Bosons with frustrated hopping on the face-centred cubic lattice at fixed chemical potential: moment bootstrap

Each site of the infinite face-centred cubic lattice holds any number of bosons, n = b†b. A site has 12 neighbours.
H = Σ_⟨ij⟩ (b_i†b_j + h.c.) + 10 Σ n_i(n_i − 1).
Bound e, the lowest energy per site over all particle numbers.

Bounds and proved ranges are rounded outwards (lower ends down, upper ends up). Gaps come from the rounded bounds.

For a first lower bound, dropping (b_i + b_j)†(b_i + b_j) ≥ 0 from every bond leaves 10n(n − 1) − 12n on each site. For n = 0, 1, 2, … this convex function starts 0, −12, −4, 24, so e ≥ −12.

Trial states give the upper bounds −1.23 from a mean-field product with ⟨n⟩ = 0.57 and |⟨b⟩| = 0.61; −1.28 from a product of clusters of 4 sites.

The bootstrap works with the moments of a large periodic lattice's ground state, which stays a ground state when averaged over the space group, complex conjugation and the global phase. Let 1 be a neighbour of site 0, and average over the choices. Then
e = 10⟨b†²b²⟩ + 12⟨b₀†b₁⟩.
Minimizing this under constraints that the ground state obeys gives a lower bound. For any operators O, the matrix ⟨O†O′⟩ is positive (positivity), and ⟨[H, O]⟩ = 0 (stationarity). As no O can lower the energy, the matrix G(O, O′) = ½⟨O†[H, O′] + O′†[H, O]⟩ is positive too (stability). For example,
G(b, b) = −20⟨b†²b²⟩ − 12⟨b₀†b₁⟩
G(b†, b†) = 40⟨n⟩ + 20⟨b†²b²⟩ + 12⟨b₀†b₁⟩
G(n, n) = −12⟨b₀†b₁⟩
G(b², b²) = −20⟨b†²b²⟩ − 40⟨b†³b³⟩ − 24⟨b₀†²b₀b₁⟩
G(b†b², b†b²) = −20⟨b†²b²⟩ − 60⟨b†³b³⟩ − 20⟨b†⁴b⁴⟩ − 24⟨b₀†²b₀b₁⟩ − 12⟨b₀†³b₀²b₁⟩
G(b†², b†²) = 40 + 320⟨n⟩ + 260⟨b†²b²⟩ + 40⟨b†³b³⟩ + 48⟨b₀†b₁⟩ + 24⟨b₀†²b₀b₁⟩
G(b, b†b²) = −20⟨b†²b²⟩ − 20⟨b†³b³⟩ − 12⟨b₀†²b₀b₁⟩

The first rung is positivity for the operators 1, b₀², b₀³, and b, b† and n on site 0 and its 12 neighbours. Later rungs add stationarity and stability, which grow with the moments in use, and these groups of operators with their adjoints (not counting any that the first rung has):
hops (24 operators): b_i†b_j, n_j on bonds at site 0
cubics (122 operators): b_i, n_i b_i, n_i b_j, b_i†b_j² on the hops' bonds
pairs (49 operators): b_i², b_i b_j there
quartics (73 operators): b_i†²b_i², b_i†²b_i b_j, n_i n_j there
integers: ⟨O†(n₀ − m)(n₀ − m − 1)O′⟩ is positive, for m = 0…3 and O of degree 2 or less
Each dual certificate is checked in interval arithmetic. Its residual is controlled by a priori bounds ⟨b†ᵏbᵏ⟩ ≤ 1.6, 0.97, 0.95, 0.99, … for k = 1, 2, …, which follow from G(bᵏ, bᵏ) ≥ 0.

Each row keeps the earlier constraints. Where there was a choice, the first column shows the gap that each candidate would leave, and the best was taken. Gaps to −1.28 are relative to the size of the best trial state's hopping energy, which is 1.54.
gap if added | added | moments | largest matrix | e ≥ | gap | seconds (other candidates excluded)
– | first rung | 11 | 14 | −4.01 | 177% | 0.02
– | stationarity and stability | 19 | 14 | −4.01 | 177% | 0.03
hops 112%, cubics 47%, pairs 177%, quartics 177%, integers 177% | cubics | 88 | 74 | −2.00 | 47% | 0.2
hops 47%, pairs 47%, quartics 47%, integers 45% | integers | 154 | 74 | −1.98 | 45% | 0.4
hops 45%*, pairs 45%*, quartics 45% | quartics | 203 | 87 | −1.98 | 45% | 0.5
hops 42%, pairs 45% | hops | 913 | 111 | −1.93 | 42% | 17
– | pairs | 913 | 111 | −1.93 | 42% | 13
The last rung has 40 stationarity equations. Its gap is 96% without stability, 53% without cubics, 45%* without quartics, 45% without hops, 44% without integers, 43% without stationarity and still 42% without pairs. An asterisk means that the solver stalled short of the optimum, and the entry is the best that was certified with those constraints or some of them.

Some optimal moments of the first and last rungs follow. They are uncertified, and quantities at an optimum use their unrounded values. Extremizing a moment on the last rung, with the energy held below the best trial state's, proves a range for it. A dash marks a first-rung moment that isn't in e, or a range that wasn't calculated.
moment | first rung | last rung | proved range
⟨n⟩ | 1.00 | 0.62 | 0.36 to 0.98
⟨b†²b²⟩ | 0.000 | 0.020 | 0.001 to 0.071
⟨b₀†b₁⟩ | −0.333 | −0.177 | −0.197 to −0.108
⟨n₀n₁⟩ | – | 0.358 | –
⟨b†³b³⟩ | – | 0.002 | –
At the last optimum, G(b, b†b²)² ≤ G(b, b) G(b†b², b†b²) reads 0.127² ≤ 1.72 × 0.148. The density is strictly between 0 and 1, which excludes a Mott insulator of integer filling. In all, −1.93 ≤ e ≤ −1.28. Fitted to the last rung's moments, the operator A ≈ b₀ + 2.66n₀b₀ + 0.29 Σ_j b_j − 0.0025n₀ Σ_j b_j + 0.16 Σ_j n_j b_j has ⟨A†A⟩ = 0.0042 before rounding, against 0.62 for its first term alone, so its square is a nearly tight constraint.

With stationarity, stability, cubics, integers and quartics added, at other chemical potentials:
coefficient of Σ n | e ≥ | trial state's e | ⟨n⟩
−5 | −6.47 | −5.28 | 0.70 to 1.08
−10 | −11.52 | −10.25 | 0.86 to 1.24